Grand potential of free fermions on the Union Jack lattice at T = 1

The infinite Union Jack lattice has sites A and B in each cell (r₁,r₂). The bonds are A–A(1,0), A–A(0,1), A–B, A–B(−1,0), A–B(0,−1), A–B(−1,−1) and their translates, where a bare letter means cell 0. Spinless fermions hop with the one-particle matrix h, whose elements are −1 on every bond, with site energies −1 on A and 1 on B measured from the chemical potential. With Boltzmann's constant 1, bound W = −T ln 2 − Ω, where Ω is the grand potential per site.

Bounds are rounded outwards (lower ones down, upper ones up), and the gaps between them come from the printed numbers. The factor by which the site weights grow is rounded up to a multiple of 1/2.

Over h's eigenvalues ε, Ω = ⟨ε⟩/2 − T⟨ln 2cosh(ε/2T)⟩. So W is the mean of g(x) = ln cosh((1/2)√x) over the spectrum of x = h². As a sum of T ln(1 + x/ν²) over Matsubara frequencies ν, g has derivatives of alternating sign. The absolute entries of h map the site weights (3, 2) to (23, 14), at most 8 times as much, so x ≤ 64.

Summing the squares in a row of hᵏ gives the diagonal of h²ᵏ.
At A, h²: 9×1² = 9; h⁴: 9² + 4×4² + 4×3² + 4×2² + 12×1² = 209; h⁶: 33² + 4×26² + 4×18² + 4×15² + 12×7² + 8×5² + 4×3² + 12×1² = 6825; h⁸: 209² + 4×146² + 4×112² + 4×82² + 4×60² + 8×46² + 8×38² + 4×22² + 4×13² + 8×12² + 4×10² + 8×7² + 8×5² + 12×1² = 253665.
At B, h²: 5×1² = 5; h⁴: 5² + 8×2² + 12×1² = 69; h⁶: 4×18² + 8×7² + 4×4² + 9×3² + 4×2² + 16×1² = 1865; h⁸: 4×82² + 69² + 12×46² + 4×32² + 4×22² + 4×14² + 8×12² + 8×10² + 8×5² + 4×3² + 4×2² + 16×1² = 66085.

For k = 0, 1, …, the moments mₖ = ⟨xᵏ⟩ begin 1, 7, 139, 4345, 159875, 6311037, 259251781, 10938225711. The means of (64 − x)xᵏ begin 57, 309, 4551, 118205, 3920963, 144654587.

A Gauss, Radau or Lobatto rule replaces the spectrum by a few weighted nodes with the same moments up to order K, fixing none, one or both ends of x's range as nodes. The others are the roots of a polynomial that is orthogonal under the weight which vanishes at those ends. The rule integrates a Hermite interpolant of g, whose remainder has one sign, so rules with a node at 0 give lower bounds and the others upper bounds.
K = 1: Lobatto gives (57/64) g(0) + (7/64) g(64), so W ≥ 0.361.
   Gauss gives g(7), so W ≤ 0.699.
K = 2: Radau gives (90/139) g(0) + (49/139) g(139/7), so W ≥ 0.545.
   Radau gives (361/371) g(103/19) + (10/371) g(64) ≈ 0.549 + 0.089, so W ≤ 0.638.
K = 3: Lobatto gives 0.5628 g(0) + 0.4258 g(1517/103) + 0.01139 g(64) ≈ 0 + 0.5310 + 0.0377, so W ≥ 0.568.
   Gauss, from the roots of 15x² − 562x + 1849, gives 0.8888 g(3.645) + 0.1112 g(33.82) ≈ 0.355 + 0.247, so W ≤ 0.602.
K = 4: Radau, from the roots of 5547x² − 257585x + 1671800, gives 0.3827 g(0) + 0.546497 g(7.80068) + 0.070839 g(38.636) ≈ 0 + 0.41685 + 0.17120, so W ≥ 0.5880.
   Radau, from the roots of 27321x² − 888571x + 2635624, gives 0.8623 g(3.301) + 0.13404 g(29.222) + 0.003697 g(64) ≈ 0.31551 + 0.26998 + 0.01223, so W ≤ 0.5978.
K = 5: Lobatto, from the roots of x² − 42.59754x + 244.8428, gives 0.3411 g(0) + 0.57419 g(6.8490) + 0.0834156 g(35.7485) + 0.001334 g(64) ≈ 0 + 0.39381 + 0.19176 + 0.00441, so W ≥ 0.5899.
   Gauss, from the roots of 319869x³ − 19274565x² + 262039916x − 544945682, gives 0.7649 g(2.531) + 0.1856 g(16.21) + 0.04951 g(41.51) ≈ 0.2201 + 0.2483 + 0.1253, so W ≤ 0.5937.

Gaps are relative to the last row's midpoint, W ≈ 0.592, and some odd K are skipped.
K | W ≥ | W ≤ | gap/W
6 | 0.5916 | 0.5931 | 0.25%
7 | 0.59189 | 0.59238 | 0.083%
8 | 0.59211 | 0.59230 | 0.032%
10 | 0.592179 | 0.592206 | 0.0046%
12 | 0.5921894 | 0.5921933 | 0.00066%
14 | 0.59219071 | 0.59219131 | 0.00010%
15 | 0.59219081 | 0.59219105 | 4.1×10⁻⁵%
These rules and 20 exact moments took 0.1 s. The high-temperature series begins 7/8 − 139/192 + 869/576 − 543575/129024 ≈ −2.553, with growing terms from the second on. Over a range of T, K = 8 gives:
T | W ≥ | W ≤
4 | 0.208696 | 0.208697
2 | 0.375526 | 0.375527
1 | 0.59211 | 0.59230
1/2 | 0.7953 | 0.8009
1/4 | 0.927 | 0.952

Now reverse the hopping's sign on the A–A(0,1) bonds.
At A, h²: 9×1² = 9; h⁴: 9² + 2×4² + 16×1² = 129; h⁶: 2×18² + 17² + 2×14² + 4×12² + 2×7² + 4×5² + 4×3² + 30×1² = 2169.
At B, h²: 5×1² = 5; h⁴: 5² + 4×2² + 12×1² = 53; h⁶: 4×12² + 5² + 2×4² + 4×3² + 4×2² + 28×1² = 713.
The moments become 1, 7, 91, 1441, 25219, 471637, …, first differing at m₂. With the same K for both models, it takes K = 3 to prove that this lowers Ω, by W ≥ 0.616 against the old bound, W ≤ 0.602.